Bounds on the spread of a 8a′ hole in H₂AlOH

H₂AlOH has a symmetric H₂Al–O unit in the yz plane, with z pointing from Al to O, and H′ turned about z by τ from the +y side. It has Al–H = 1.58 Å, Al–O = 1.71 Å, O–H′ = 0.96 Å, ∠HAlO = 118°, ∠AlOH′ = 126° and τ = 0°. Ĥ is the Coulomb Hamiltonian of 8 electrons (16 more are frozen) in 8 orbitals: 8a′² 9a′² 2a″² 10a′² of Hartree–Fock (RHF) in cc-pVDZ, and the lowest 4 of the 5 virtual combinations closest to the STO-3G space. Its rounded integrals define a finite-basis problem, not the continuum one. Energies are in eV, with totals counted from E(RHF) = −318.564 Eh. The Fock levels are 8a′ −14.88 (46% on O), 9a′ −13.37 (43% on O), 2a″ −13.32 (94% on O), 10a′ −11.57 (68% on H), 3a″ 6.01 (94% on Al), 11a′ 9.31 (55% on Al), 12a′ 13.26 (57% on Al) and 13a′ 15.25 (68% on Al). Percentages are uncertified weights of orbitals on sets of like atoms and, below, of vectors in excitations i → a of the RHF determinant (only the largest are listed).

ψ is the lowest of 924 ¹A′ states (in Cs). An electron is suddenly removed from 8a′. Bound the probability F(t) that the ion is left less than t above ψ, from k Lanczos steps on the normalized hole state. Their diagonal and off-diagonal elements a_k and b_k are fixed by its first 2k energy moments (ψ comes from an untimed, verified diagonalization). Bounds are rounded outwards. Widths are taken from the printed bounds; other table entries, intermediate steps and diagnostics use unrounded values.

The 8a′ spin orbital has occupation 0.9958, and its hole spreads over 1204 ²A′ states with mean a₁ = 15.073, against Koopmans' 14.88. The variance, b₁² = 3.850², is 20% 9a′ 2a″ → 3a″, 13% 10a′² → 11a′ and 13% 8a′ 2a″ → 3a″. By Cantelli, F(11) ≤ 3.850²/(3.850² + 4.073²) < 0.473 and F(23) ≥ 7.927²/(3.850² + 7.927²) ≈ 0.809.

With a₂ = 32.646 and b₂ = 9.093, the orthonormal polynomials at t = 17 are p₁ = 1.927/3.850 = 0.5005 and p₂ = (−15.646×0.5005 − 3.850)/9.093 = −1.2846. So a line at 17 can hold at most 1/(1 + 0.5005² + 1.2846²) ≈ 0.345. It does so when the Lanczos matrix is extended to 3×3 with the diagonal element 17 − 9.093×0.5005/(−1.2846) ≈ 20.5, which gives the rounded weights 0.6336 at 13.2, 0.3447 at 17 and 0.0217 at 38. By the Chebyshev–Markov–Stieltjes inequalities, its weight below t, without and with that line, encloses the true one: F(17) is in [0.633, 0.979]. No gap is needed.

The chain goes on with (a, b) = (48.4, 18.5), (55.3, 22.6), …, and 32 steps take 25 ms. The table bounds F(t), and its last row the most that any cell of a fine partition of the energy axis can hold:
t | k = 1 | k = 2 | k = 4 | k = 8 | k = 16 | k = 32
11 | [0, 0.473] | [0, 0.154] | [0, 0.020] | [0, 0.005] | [0, 0.001] | [0, 0.001]
13 | [0, 0.776] | [0, 0.545] | [0, 0.180] | [0, 0.085] | [0.003, 0.053] | [0.036, 0.037]
14 | [0, 0.929] | [0, 0.910] | [0, 0.881] | [0, 0.868] | [0.012, 0.613] | [0.036, 0.037]
15 | [0, 1] | [0.104, 0.975] | [0.555, 0.949] | [0.696, 0.941] | [0.880, 0.934] | [0.932, 0.933]
16 | [0.054, 1] | [0.422, 0.977] | [0.800, 0.950] | [0.848, 0.944] | [0.920, 0.935] | [0.932, 0.933]
17 | [0.200, 1] | [0.633, 0.979] | [0.865, 0.952] | [0.887, 0.946] | [0.926, 0.935] | [0.932, 0.933]
19 | [0.509, 1] | [0.810, 0.982] | [0.904, 0.957] | [0.913, 0.951] | [0.930, 0.937] | [0.932, 0.933]
23 | [0.809, 1] | [0.904, 0.988] | [0.924, 0.973] | [0.930, 0.965] | [0.932, 0.960] | [0.943, 0.950]
any one line | ≤ 1 | ≤ 0.97 | ≤ 0.95 | ≤ 0.93 | ≤ 0.92 | ≤ 0.90

Diagonalization (uncertified) finds the main lines 0.035 at 12.65 (88% 9a′ hole), 0.90 at 14.18 (88% 8a′ hole), 0.012 at 21.89 (38% 10a′² → 11a′) and 0.015 at 25.01 (19% 9a′² → 11a′). By k = 32, at least 10% of the 8a′ hole is provably outside its strongest line.

For each hole, the same bounds on F at a window's two ends bound the weight in it:
hole | occupation | a₁ | b₁ | k | heaviest Ritz line | window | weight in it
8a′ | 0.996 | 15.07 | 3.85 | 32 | 0.896 at 14.18 | 12 to 16 | [0.931, 0.932]
9a′ | 0.994 | 13.62 | 4.02 | 32 | 0.896 at 12.65 | 11 to 15 | [0.943, 0.944]
2a″ | 0.997 | 13.51 | 4.89 | 32 | 0.937 at 12.30 | 10 to 14 | [0.937, 0.938]
10a′ | 0.991 | 11.80 | 3.65 | 32 | 0.948 at 11.05 | 9 to 13 | [0.958, 0.959]